# Completing a square for each off-diagonal term: one C–S π bond and one lone pair of CS at 1.34 Å

CS, with its nuclei 1.34 Å apart along z. We keep 4 electrons in 3 localized RHF/cc-pVDZ orbitals, and freeze the other 18. Filled in the mean field: 1 = sp(C), 2 = π(C–S). Empty: 3 = π*(C–S).

H = Σ h_pq E_pq + ½ Σ (pq|rs) (E_pq E_rs − δ_qr E_ps), where E_pq = a†_p↑ a_q↑ + a†_p↓ a_q↓. It is defined by these rounded integrals, in units of 10 millihartree, with h_pq = h_qp and (pq|rs) = (qp|rs) = (rs|pq). Any others are zero.
h11 = −181, h22 = −165, h33 = −146, h23 = −22
(11|11) = 64, (11|22) = 35, (11|33) = 48, (22|22) = 46, (22|33) = 43, (33|33) = 50
(12|12) = 2, (13|13) = 6, (23|23) = 10
(11|23) = 13, (22|23) = −1, (33|23) = 7
(12|13) = 3

Proved bounds are rounded outwards, the gaps between them come from the printed numbers, and a number after “at most” is rounded up. Means, estimates and other approximate numbers below are rounded one at a time, so a list of them can miss its exact total in the last digit, and one that shows as zero may just be small. The bounds and gains that are used to compare choices come from unrounded coefficients, so a proof with rounded ones can differ from them. Choices that are combined are tuned again together, so their gains do not simply add.

The aim is to bound the lowest energy E with two up and two down electrons from below, by using the Cauchy–Schwarz inequality to trade every term that moves electrons for terms that only count them.

## A trial state

H is small enough to diagonalize numerically, so we use the ground state and its energy to choose a short trial state, allowing up to nine configurations and 30 determinants in all. For an upper bound, mix these configurations, where |220⟩ means a†_1↑ a†_1↓ a†_2↑ a†_2↓ acting on the vacuum, and so on:
φ1 = |220⟩
φ2 = |202⟩
φ3 = |022⟩
The determinant |220⟩ has the energy −2·181 − 2·165 + 64 + 46 + 4·35 − 2·2 = −446. By the Slater–Condon rules, the lower triangle of ⟨φi|H + 446|φj⟩ is
φ1: 0
φ2: 10, 86
φ3: 6, 2, 72
Take ψ = 50 φ1 − 6 φ2 − 4 φ3. Then ⟨ψ|H + 446|ψ⟩ = −4056 and ⟨ψ|ψ⟩ = 2552, so E ≤ −446 − 4056/2552 ≤ −447.58.

## The terms to pay for

Write a1 = a_1↑ and b1 = a_1↓, x1 = a1†a1 and y1 = b1†b1 for their occupations, x1′ = 1 − x1, and so on. Let D be the part of H that is diagonal in these occupations. The ground state can be taken even or odd under reversing all spins. Then a term and its mirror image have the same mean, so we add their coefficients, and we average over each determinant and its mirror image. Measured from −446, D has the values
|220⟩ 0, |↑2↓⟩ 27, |2↑↓⟩ 38, |↑↓2⟩ 59, |022⟩ 72, |202⟩ 86

The amplitude of a single hop can depend on the other occupations. Wherever the hop can act, we can rewrite it by using x + x′ = 1 and the fixed numbers of electrons: the x′ add up to 1 and the y′ add up to 1. We choose the form whose pieces will be cheapest, which usually means factors that are rarely 1 in ψ:
a3†a2: −44 + 20 x1 + 26 y1 − 2 y2 + 14 y3 becomes −12 y1′ + 16 y2′

The rest of H is then Σ t (X + X†), with these terms.

| term | X | t | 2t ⟨X⟩ in ψ |
| --- | --- | --- | --- |
| 1 | a1†b2†b1a2 | 2 | 0.00 |
| 2 | a1†b3†b1a2 | 6 | 0.00 |
| 3 | a1†b3†b1a3 | 6 | 0.00 |
| 4 | a2†b2†b1a1 | 2 | 0.04 |
| 5 | a2†b3†b1a1 | 6 | 0.00 |
| 6 | a2†b3†b2a3 | 10 | 0.00 |
| 7 | a3†b3†b1a1 | 6 | −0.94 |
| 8 | a3†b3†b2a2 | 10 | −2.35 |
| 9 | y1′a3†a2 | −12 | 0.00 |
| 10 | y2′a3†a2 | 16 | 0.00 |

## Choosing how to factor each term

If X = ±A†B, and α and β are positive with αβ ≥ t², then
α A†A + β B†B + t (X + X†) = (αA ± tB)†(αA ± tB)/α + (β − t²/α) B†B ≥ 0.
So the term can be traded for −α A†A − β B†B, which is diagonal. In a state where these two have the means p and q, the best ratio is α/β = q/p, and the trade costs 2|t| √(pq). We want the factoring with the smallest pq, among those with at most two fermion operators in each factor. To estimate p and q, use ψ, adding 0.001 to the probability of every determinant, without normalizing again, so that none is free.

Term 5, a2†b3†b1a1:
(b3a2)†(b1a1): ⟨x2y3⟩ ≈ 0.01027 and ⟨x1y1⟩ ≈ 0.99773, which costs about 1.21
−(b1†a2)†(b3†a1): ⟨x2y1′⟩ ≈ 0.0083 and ⟨x1y3′⟩ ≈ 0.9816, which costs about 1.08
(a1†a2)†(b3†b1): ⟨x1′x2⟩ ≈ 0.0093 and ⟨y1y3′⟩ ≈ 0.9826, which costs about 1.15
(b1†b3)†(a2†a1): ⟨y1′y3⟩ ≈ 0.009 and ⟨x1x2′⟩ ≈ 0.017, which costs about 0.15
−(a1†b3)†(a2†b1): ⟨x1′y3⟩ ≈ 0.008 and ⟨x2′y1⟩ ≈ 0.016, which costs about 0.14
(a1†b1†)†(a2†b3†): ⟨x1′y1′⟩ ≈ 0.007 and ⟨x2′y3′⟩ ≈ 0.001, which costs about 0.03
Take (a1†b1†)†(a2†b3†).

Term 7, a3†b3†b1a1:
(b3a3)†(b1a1): ⟨x3y3⟩ ≈ 0.0244 and ⟨x1y1⟩ ≈ 0.9977, which costs about 1.87
−(b1†a3)†(b3†a1): ⟨x3y1′⟩ ≈ 0.0083 and ⟨x1y3′⟩ ≈ 0.9816, which costs about 1.08
(a1†a3)†(b3†b1): ⟨x1′x3⟩ ≈ 0.0093 and ⟨y1y3′⟩ ≈ 0.9826, which costs about 1.15
(b1†b3)†(a3†a1): ⟨y1′y3⟩ ≈ 0.0093 and ⟨x1x3′⟩ ≈ 0.9826, which costs about 1.15
−(a1†b3)†(a3†b1): ⟨x1′y3⟩ ≈ 0.0083 and ⟨x3′y1⟩ ≈ 0.9816, which costs about 1.08
(a1†b1†)†(a3†b3†): ⟨x1′y1′⟩ ≈ 0.00727 and ⟨x3′y3′⟩ ≈ 0.98062, which costs about 1.01
Take (a1†b1†)†(a3†b3†).

Term 8, a3†b3†b2a2:
(b3a3)†(b2a2): ⟨x3y3⟩ ≈ 0.0244 and ⟨x2y2⟩ ≈ 0.9899, which costs about 3.11
−(b2†a3)†(b3†a2): ⟨x3y2′⟩ ≈ 0.016 and ⟨x2y3′⟩ ≈ 0.982, which costs about 2.51
(a2†a3)†(b3†b2): ⟨x2′x3⟩ ≈ 0.017 and ⟨y2y3′⟩ ≈ 0.983, which costs about 2.59
(b2†b3)†(a3†a2): ⟨y2′y3⟩ ≈ 0.017 and ⟨x2x3′⟩ ≈ 0.983, which costs about 2.59
−(a2†b3)†(a3†b2): ⟨x2′y3⟩ ≈ 0.016 and ⟨x3′y2⟩ ≈ 0.982, which costs about 2.51
(a2†b2†)†(a3†b3†): ⟨x2′y2′⟩ ≈ 0.015 and ⟨x3′y3′⟩ ≈ 0.981, which costs about 2.43
Take (a2†b2†)†(a3†b3†).

Term 9, y1′a3†a2:
(b1†a3)†(b1†a2): ⟨x3y1′⟩ ≈ 0.0083 and ⟨x2y1′⟩ ≈ 0.0083, which costs about 0.20
−(a2†b1†)†(a3†b1†): ⟨x2′y1′⟩ ≈ 0.001 and ⟨x3′y1′⟩ ≈ 0.001, which costs about 0.02
(y1′)†(a3†a2): ⟨y1′⟩ ≈ 0.0093 and ⟨x2x3′⟩ ≈ 0.9826, which costs about 2.29
(a2†a3)†(y1′): ⟨x2′x3⟩ ≈ 0.017 and ⟨y1′⟩ ≈ 0.009, which costs about 0.30
Take −(a2†b1†)†(a3†b1†).

Term 10, y2′a3†a2:
(b2†a3)†(b2†a2): ⟨x3y2′⟩ ≈ 0.016 and ⟨x2y2′⟩ ≈ 0.002, which costs about 0.18
−(a2†b2†)†(a3†b2†): ⟨x2′y2′⟩ ≈ 0.015 and ⟨x3′y2′⟩ ≈ 0.001, which costs about 0.12
(y2′)†(a3†a2): ⟨y2′⟩ ≈ 0.0171 and ⟨x2x3′⟩ ≈ 0.9826, which costs about 4.15
(a2†a3)†(y2′): ⟨x2′x3⟩ ≈ 0.0171 and ⟨y2′⟩ ≈ 0.0171, which costs about 0.55
Take −(a2†b2†)†(a3†b2†).

## Balancing the squares

Factor the other terms by the same rule. The bound will be the lowest value of what is left of D, so no determinant may be lowered too far. Each proof is tuned with a small margin for rounding and a slight preference for small α and β, which can lower its bound a little. With the ratios that suit ψ, |2↑↓⟩ would be left at about −11.2. Shifting the ratios numerically, to make the lowest value as high as possible, gives these.

| term | t | X | α A†A | β B†B | slack in ψ |
| --- | --- | --- | --- | --- | --- |
| 1 | 2 | (a2†b1†)†(a1†b2†) | 2 x2′y1′ | 2 x1′y2′ | 0.00 |
| 2 | 6 | (a2†b1†)†(a1†b3†) | 6 x2′y1′ | 6 x1′y3′ | 0.00 |
| 3 | 6 | (a3†b1†)†(a1†b3†) | 6 x3′y1′ | 6 x1′y3′ | 0.00 |
| 4 | 2 | (a1†b1†)†(a2†b2†) | 2.8 x1′y1′ | 1.43 x2′y2′ | 0.08 |
| 5 | 6 | (a1†b1†)†(a2†b3†) | 2.88 x1′y1′ | 12.5 x2′y3′ | 0.02 |
| 6 | 10 | (a3†b2†)†(a2†b3†) | 10 x3′y2′ | 10 x2′y3′ | 0.00 |
| 7 | 6 | (a1†b1†)†(a3†b3†) | 67 x1′y1′ | 0.54 x3′y3′ | 0.01 |
| 8 | 10 | (a2†b2†)†(a3†b3†) | 80.6 x2′y2′ | 1.25 x3′y3′ | 0.01 |
| 9 | −12 | −(a2†b1†)†(a3†b1†) | 12 x2′y1′ | 12 x3′y1′ | 0.00 |
| 10 | 16 | −(a2†b2†)†(a3†b2†) | 5.48 x2′y2′ | 46.8 x3′y2′ | 0.08 |

What is left of D is
|220⟩ −1.79, |↑2↓⟩ 12, |2↑↓⟩ −1.65, |↑↓2⟩ 48, |022⟩ −0.68, |202⟩ −1.51
Its lowest value gives E ≥ −446 − 1.79 = −447.79. That is at most 0.21 below the upper bound. The slacks in the table account for 0.20, and determinants that are left above the lowest for 0.01.

## Looking for better squares

No ratios can do much better with these squares, because they can't rule out a mixture of determinants with about these probabilities, each including its mirror image, in which the terms lower the energy by as much as the squares allow:
|220⟩ 0.974, |2↑↓⟩ 0.0035, |022⟩ 0.0076, |202⟩ 0.015
These are rounded, and any under 0.000001 are left out, so they may not add up to exactly 1.

A new square can help only if it rules that mixture out.
- Another factoring can help only if its pq is smaller for the mixture.
- Putting 1 = a†a + aa† between A† and B, for any spin orbital, gives factors with one more fermion operator, which lower fewer determinants.
- A square of two products lets its term lower the energy, whatever its sign in ψ. If the term doesn't really lower the energy, add a third product that cancels the other two on ψ. Its cross terms change other terms' coefficients.

For each term, we scan all the other factorings, and all the ways to insert 1 just once in its present factoring, to find which cost least for the mixture. We also scan the terms' factors for a third product that cancels well. The candidates are the most promising few of each kind, judged by their costs and by the terms' signs in ψ.

With the best unrounded ratios, the squares so far give about −447.76. Here are the candidates that the scan picks, with costs from the unrounded probabilities, and each with the rise from that when all the ratios are balanced again (computed, not proved).
1. Factor some of term 1 as −(b1†a1)†(b2†a2). Its cost for the mixture goes from 0.00 to 0.00. Rise: 0.00.
2. Factor some of term 2 as −(a2†b3)†(a1†b1). Its cost for the mixture goes from 0.00 to 0.00. Rise: 0.00.
3. Square a1†b1† + a2†b2† + 0.2 a3†b3† for term 4. That term's full cost for the mixture is 0.04, and it contributes 0.04 in ψ. Rise: 0.08.
4. Square a1†b1† + a2†b3† − 0.67 a2†b2† for term 5. That term's full cost for the mixture is 0.04, and it contributes 0.00 in ψ. Rise: 0.00.
5. Square a2†b2† − a3†b2† − 1.5 a1†b1† for term 10. That term's full cost for the mixture is 0.16, and it contributes 0.00 in ψ. Rise: 0.00.
We add them in turn, largest rise first, and keep up to four that each gain more than 0.03 plus 6% of the gap to the upper bound, both alone and on top of those already kept. If together they close less than 15% of that gap, we keep none.
Take candidate 3, for a bound of about −447.68.

What can't be ruled out now is a mixture of determinants with about these probabilities, each including its mirror image, in which the terms lower the energy by as much as the squares allow:
|220⟩ 0.976, |2↑↓⟩ 0.0032, |022⟩ 0.0065, |202⟩ 0.014
These are rounded, and any under 0.000001 are left out, so they may not add up to exactly 1.

With the best unrounded ratios, the squares so far give about −447.68. Here are the candidates that the scan picks, with costs from the unrounded probabilities, and each with the rise from that when all the ratios are balanced again (computed, not proved).
1. Factor some of term 1 as −(b1†a1)†(b2†a2). Its cost for the mixture goes from 0.00 to 0.00. Rise: 0.00.
2. Factor some of term 3 as −(b1†a1)†(b3†a3). Its cost for the mixture goes from 0.00 to 0.00. Rise: 0.00.
3. Square a1†b1† + a2†b3† − 0.67 a2†b2† for term 5. That term's full cost for the mixture is 0.04, and it contributes 0.00 in ψ. Rise: 0.05.
4. Square a2†b2† − a3†b2† − 1.5 a1†b1† for term 10. That term's full cost for the mixture is 0.15, and it contributes 0.00 in ψ. Rise: 0.05.
Take candidate 4, for a bound of about −447.63.

We allow only two rounds, so we stop here.

## The improved proof

With |A|² = A†A, subtract
25.3|a1†b1† + a2†b2† + 0.2 a3†b3†|², which takes 25.3 x1′y1′ + 25.3 x2′y2′ + 1.012 x3′y3′ from D
4|a2†b2† − a3†b2† − 1.5 a1†b1†|², which takes 4 x2′y2′ + 4 x3′y2′ + 9 x1′y1′ from D
That leaves t = −17.3 for term 4, t = 0 for term 5, t = 0.94 for term 7, t = 4.94 for term 8 and t = 12 for term 10.

| term | t | X | α A†A | β B†B | slack in ψ |
| --- | --- | --- | --- | --- | --- |
| 1 | 2 | (a2†b1†)†(a1†b2†) | 2 x2′y1′ | 2 x1′y2′ | 0.00 |
| 2 | 6 | (a2†b1†)†(a1†b3†) | 6 x2′y1′ | 6 x1′y3′ | 0.00 |
| 3 | 6 | (a3†b1†)†(a1†b3†) | 6 x3′y1′ | 6 x1′y3′ | 0.00 |
| 4 | −17.3 | (a1†b1†)†(a2†b2†) | 26.3 x1′y1′ | 11.38 x2′y2′ | 0.00 |
| 6 | 10 | (a3†b2†)†(a2†b3†) | 10 x3′y2′ | 10 x2′y3′ | 0.00 |
| 7 | 0.94 | (a1†b1†)†(a3†b3†) | 12 x1′y1′ | 0.08 x3′y3′ | 0.01 |
| 8 | 4.94 | (a2†b2†)†(a3†b3†) | 44 x2′y2′ | 0.56 x3′y3′ | 0.01 |
| 9 | −12 | −(a2†b1†)†(a3†b1†) | 12 x2′y1′ | 12 x3′y1′ | 0.00 |
| 10 | 12 | −(a2†b2†)†(a3†b2†) | 2.62 x2′y2′ | 55 x3′y2′ | 0.04 |

What is left of D is
|220⟩ −1.652, |↑2↓⟩ 12, |2↑↓⟩ −1.5, |↑↓2⟩ 48, |022⟩ −0.6, |202⟩ −1.3
Its lowest value gives E ≥ −446 − 1.652 = −447.652. That is at most 0.08 below the upper bound. The slacks in the table account for 0.06, the squares of three products for 0.00, and determinants that are left above the lowest for 0.01. Rounding accounts for the remaining 0.01.

## Result

So, rounding outwards, −447.66 ≤ E ≤ −447.58 is proved for this Hamiltonian. The window is 0.08 wide (about 0.80 millihartree), against the 1.58 by which the upper bound lies below the lowest determinant. Diagonalizing in floating point gives E ≈ −447.61, which isn't part of the proof.

# The same method for one empty orbital and two lone pairs of CS at 2.75 Å

CS, with its nuclei 2.75 Å apart along z. We keep 4 electrons in 3 localized RHF/cc-pVDZ orbitals, and freeze the other 18. Filled in the mean field: 1 = s(C), 2 = p(S). Empty: 3 = p(C).

H = Σ h_pq E_pq + ½ Σ (pq|rs) (E_pq E_rs − δ_qr E_ps), where E_pq = a†_p↑ a_q↑ + a†_p↓ a_q↓. It is defined by these rounded integrals, in units of 10 millihartree, with h_pq = h_qp and (pq|rs) = (qp|rs) = (rs|pq). Any others are zero.
h11 = −175, h22 = −120, h33 = −137, h23 = −3
(11|11) = 58, (11|22) = 19, (11|33) = 57, (22|22) = 46, (22|33) = 19, (33|33) = 60
(13|13) = 12, (23|23) = 1
(11|23) = 3, (22|23) = −3, (33|23) = 4
(12|13) = 1

The aim is to bound the lowest energy E with two up and two down electrons from below, by using the Cauchy–Schwarz inequality to trade every term that moves electrons for terms that only count them.

## A trial state

H is small enough to diagonalize numerically, so we use the ground state and its energy to choose a short trial state, allowing up to nine configurations and 30 determinants in all. For an upper bound, mix these configurations, where |2↑↓⟩ means a†_1↑ a†_1↓ a†_2↑ a†_3↓ acting on the vacuum, and so on:
φ1 = |220⟩
φ2 = |022⟩
φ3 = |2↑↓⟩ − |2↓↑⟩
The determinant |220⟩ has the energy −2·175 − 2·120 + 58 + 46 + 4·19 = −410. By the Slater–Condon rules, the lower triangle of ⟨φi|H + 410|φj⟩ is
φ1: 0
φ2: 12, 76
φ3: −2, −2, 42
Take ψ = 20 φ1 − 3 φ2 + φ3. Then ⟨ψ|H + 410|ψ⟩ = −782 and ⟨ψ|ψ⟩ = 411, so E ≤ −410 − 782/411 ≤ −411.90.

## The terms to pay for

The ground state can be taken even or odd under reversing all spins. Then a term and its mirror image have the same mean, so we add their coefficients, and we average over each determinant and its mirror image. Measured from −410, D has the values
|220⟩ 0, |2↑↓⟩ 20, |↑2↓⟩ 36, |↑↓2⟩ 59, |022⟩ 76, |202⟩ 108

The amplitude of a single hop can depend on the other occupations. Wherever the hop can act, we can rewrite it by using x + x′ = 1 and the fixed numbers of electrons: the x′ add up to 1 and the y′ add up to 1. We choose the form whose pieces will be cheapest, which usually means factors that are rarely 1 in ψ:
a3†a2: −6 + 4 x1 + 6 y1 − 6 y2 + 8 y3 becomes 12 y2′ − 2 y3′

The rest of H is then Σ t (X + X†), with these terms.

| term | X | t | 2t ⟨X⟩ in ψ |
| --- | --- | --- | --- |
| 1 | a1†b3†b1a2 | 2 | 0.00 |
| 2 | a1†b3†b1a3 | 12 | 0.00 |
| 3 | a2†b3†b1a1 | 2 | 0.03 |
| 4 | a2†b3†b2a3 | 1 | 0.00 |
| 5 | a3†b3†b1a1 | 12 | −3.50 |
| 6 | a3†b3†b2a2 | 1 | 0.00 |
| 7 | y2′a3†a2 | 12 | 0.00 |
| 8 | y3′a3†a2 | −2 | −0.19 |

## Choosing how to factor each term

Term 3, a2†b3†b1a1:
(b3a2)†(b1a1): ⟨x2y3⟩ ≈ 0.0283 and ⟨x1y1⟩ ≈ 0.9821, which costs about 0.67
−(b1†a2)†(b3†a1): ⟨x2y1′⟩ ≈ 0.024 and ⟨x1y3′⟩ ≈ 0.978, which costs about 0.61
(a1†a2)†(b3†b1): ⟨x1′x2⟩ ≈ 0.0249 and ⟨y1y3′⟩ ≈ 0.9787, which costs about 0.62
(b1†b3)†(a2†a1): ⟨y1′y3⟩ ≈ 0.0249 and ⟨x1x2′⟩ ≈ 0.0054, which costs about 0.05
−(a1†b3)†(a2†b1): ⟨x1′y3⟩ ≈ 0.024 and ⟨x2′y1⟩ ≈ 0.004, which costs about 0.04
(a1†b1†)†(a2†b3†): ⟨x1′y1′⟩ ≈ 0.0229 and ⟨x2′y3′⟩ ≈ 0.0034, which costs about 0.04
Take (a1†b1†)†(a2†b3†).

Term 5, a3†b3†b1a1:
(b3a3)†(b1a1): ⟨x3y3⟩ ≈ 0.026 and ⟨x1y1⟩ ≈ 0.982, which costs about 3.83
−(b1†a3)†(b3†a1): ⟨x3y1′⟩ ≈ 0.0239 and ⟨x1y3′⟩ ≈ 0.9777, which costs about 3.67
(a1†a3)†(b3†b1): ⟨x1′x3⟩ ≈ 0.025 and ⟨y1y3′⟩ ≈ 0.979, which costs about 3.75
(b1†b3)†(a3†a1): ⟨y1′y3⟩ ≈ 0.025 and ⟨x1x3′⟩ ≈ 0.979, which costs about 3.75
−(a1†b3)†(a3†b1): ⟨x1′y3⟩ ≈ 0.0239 and ⟨x3′y1⟩ ≈ 0.9777, which costs about 3.67
(a1†b1†)†(a3†b3†): ⟨x1′y1′⟩ ≈ 0.0229 and ⟨x3′y3′⟩ ≈ 0.9742, which costs about 3.58
Take (a1†b1†)†(a3†b3†).

Term 7, y2′a3†a2:
(b2†a3)†(b2†a2): ⟨x3y2′⟩ ≈ 0.002 and ⟨x2y2′⟩ ≈ 0.004, which costs about 0.07
−(a2†b2†)†(a3†b2†): ⟨x2′y2′⟩ ≈ 0.001 and ⟨x3′y2′⟩ ≈ 0.003, which costs about 0.04
(y2′)†(a3†a2): ⟨y2′⟩ ≈ 0.00543 and ⟨x2x3′⟩ ≈ 0.97867, which costs about 1.75
(a2†a3)†(y2′): ⟨x2′x3⟩ ≈ 0.0054 and ⟨y2′⟩ ≈ 0.0054, which costs about 0.13
Take −(a2†b2†)†(a3†b2†).

Term 8, y3′a3†a2:
(b3†a3)†(b3†a2): ⟨x3y3′⟩ ≈ 0.0044 and ⟨x2y3′⟩ ≈ 0.9752, which costs about 0.26
−(a2†b3†)†(a3†b3†): ⟨x2′y3′⟩ ≈ 0.0034 and ⟨x3′y3′⟩ ≈ 0.9742, which costs about 0.23
(y3′)†(a3†a2): ⟨y3′⟩ ≈ 0.9787 and ⟨x2x3′⟩ ≈ 0.9787, which costs about 3.91
(a2†a3)†(y3′): ⟨x2′x3⟩ ≈ 0.0054 and ⟨y3′⟩ ≈ 0.9787, which costs about 0.29
Take −(a2†b3†)†(a3†b3†).

## Balancing the squares

Factor the other terms by the same rule. With the ratios that suit ψ, |2↑↓⟩ would be left at about −3.7. Shifting the ratios numerically, to make the lowest value as high as possible, gives these.

| term | t | X | α A†A | β B†B | slack in ψ |
| --- | --- | --- | --- | --- | --- |
| 1 | 2 | (a2†b1†)†(a1†b3†) | 2 x2′y1′ | 2 x1′y3′ | 0.00 |
| 2 | 12 | (a3†b1†)†(a1†b3†) | 12 x3′y1′ | 12 x1′y3′ | 0.00 |
| 3 | 2 | (a1†b1†)†(a2†b3†) | 0.77 x1′y1′ | 5.2 x2′y3′ | 0.06 |
| 4 | 1 | (a3†b2†)†(a2†b3†) | x3′y2′ | x2′y3′ | 0.01 |
| 5 | 12 | (a1†b1†)†(a3†b3†) | 77 x1′y1′ | 1.88 x3′y3′ | 0.01 |
| 6 | 1 | (a2†b2†)†(a3†b3†) | 63 x2′y2′ | 0.02 x3′y3′ | 0.02 |
| 7 | 12 | −(a2†b2†)†(a3†b2†) | 45.7 x2′y2′ | 3.16 x3′y2′ | 0.01 |
| 8 | −2 | −(a2†b3†)†(a3†b3†) | 33 x2′y3′ | 0.13 x3′y3′ | 0.01 |

What is left of D is
|220⟩ −2.03, |2↑↓⟩ −1.68, |↑2↓⟩ 23, |↑↓2⟩ 58, |022⟩ −1.77, |202⟩ −0.7
Its lowest value gives E ≥ −410 − 2.03 = −412.03. That is at most 0.13 below the upper bound. The slacks in the table account for 0.12, and determinants that are left above the lowest for 0.01.

## Looking for better squares

No ratios can do much better with these squares, because they can't rule out a mixture of determinants with about these probabilities, each including its mirror image, in which the terms lower the energy by as much as the squares allow:
|220⟩ 0.970, |2↑↓⟩ 0.0069, |022⟩ 0.023, |202⟩ 0.00024
These are rounded, and any under 0.000001 are left out, so they may not add up to exactly 1.

With the best unrounded ratios, the squares so far give about −412.00. Here are the candidates that the scan picks, with costs from the unrounded probabilities, and each with the rise from that when all the ratios are balanced again (computed, not proved).
1. Factor some of term 1 as −(b1†a1)†(b3†a2). Its cost for the mixture goes from 0.00 to 0.00. Rise: 0.00.
2. Factor some of term 2 as −(b1†a1)†(b3†a3). Its cost for the mixture goes from 0.00 to 0.00. Rise: 0.00.
3. Square a1†b1† + a2†b3† + 0.2 a3†b3† for term 3. That term's full cost for the mixture is 0.04, and it contributes 0.03 in ψ. Rise: 0.06.
4. Square a3†b2† + a2†b3† − 0.67 a1†b1† for term 4. That term's full cost for the mixture is 0.01, and it contributes 0.00 in ψ. Rise: 0.00.
5. Square a2†b2† − a3†b2† + a2†b3† for term 7. That term's full cost for the mixture is 0.02, and it contributes 0.00 in ψ. Rise: 0.00.
Take candidate 3, for a bound of about −411.94.

We scan again, and try four candidates, but none adds enough to keep. The best would raise the bound by about 0.01 (computed, not proved).

## The improved proof

With |A|² = A†A, subtract
10|a1†b1† + a2†b3† + 0.2 a3†b3†|², which takes 10 x1′y1′ + 10 x2′y3′ + 0.4 x3′y3′ from D
That leaves t = −8 for term 3, t = 10 for term 5 and t = 0 for term 8.

| term | t | X | α A†A | β B†B | slack in ψ |
| --- | --- | --- | --- | --- | --- |
| 1 | 2 | (a2†b1†)†(a1†b3†) | 2 x2′y1′ | 2 x1′y3′ | 0.00 |
| 2 | 12 | (a3†b1†)†(a1†b3†) | 12 x3′y1′ | 12 x1′y3′ | 0.00 |
| 3 | −8 | (a1†b1†)†(a2†b3†) | 2.3 x1′y1′ | 27.9 x2′y3′ | 0.00 |
| 4 | 1 | (a3†b2†)†(a2†b3†) | x3′y2′ | x2′y3′ | 0.01 |
| 5 | 10 | (a1†b1†)†(a3†b3†) | 65.4 x1′y1′ | 1.53 x3′y3′ | 0.00 |
| 6 | 1 | (a2†b2†)†(a3†b3†) | 71 x2′y2′ | 0.02 x3′y3′ | 0.02 |
| 7 | 12 | −(a2†b2†)†(a3†b2†) | 37.7 x2′y2′ | 3.82 x3′y2′ | 0.01 |

What is left of D is
|220⟩ −1.95, |2↑↓⟩ −1.86, |↑2↓⟩ 23, |↑↓2⟩ 58, |022⟩ −1.7, |202⟩ −0.7
Its lowest value gives E ≥ −410 − 1.95 = −411.95. That is at most 0.05 below the upper bound. The slacks in the table account for 0.04, the squares of three products for 0.00, and determinants that are left above the lowest for 0.01.

## Result

So −411.95 ≤ E ≤ −411.90 is proved for this Hamiltonian. The window is 0.05 wide (about 0.50 millihartree), against the 1.9 by which the upper bound lies below the lowest determinant. Diagonalizing in floating point gives E ≈ −411.93, which isn't part of the proof.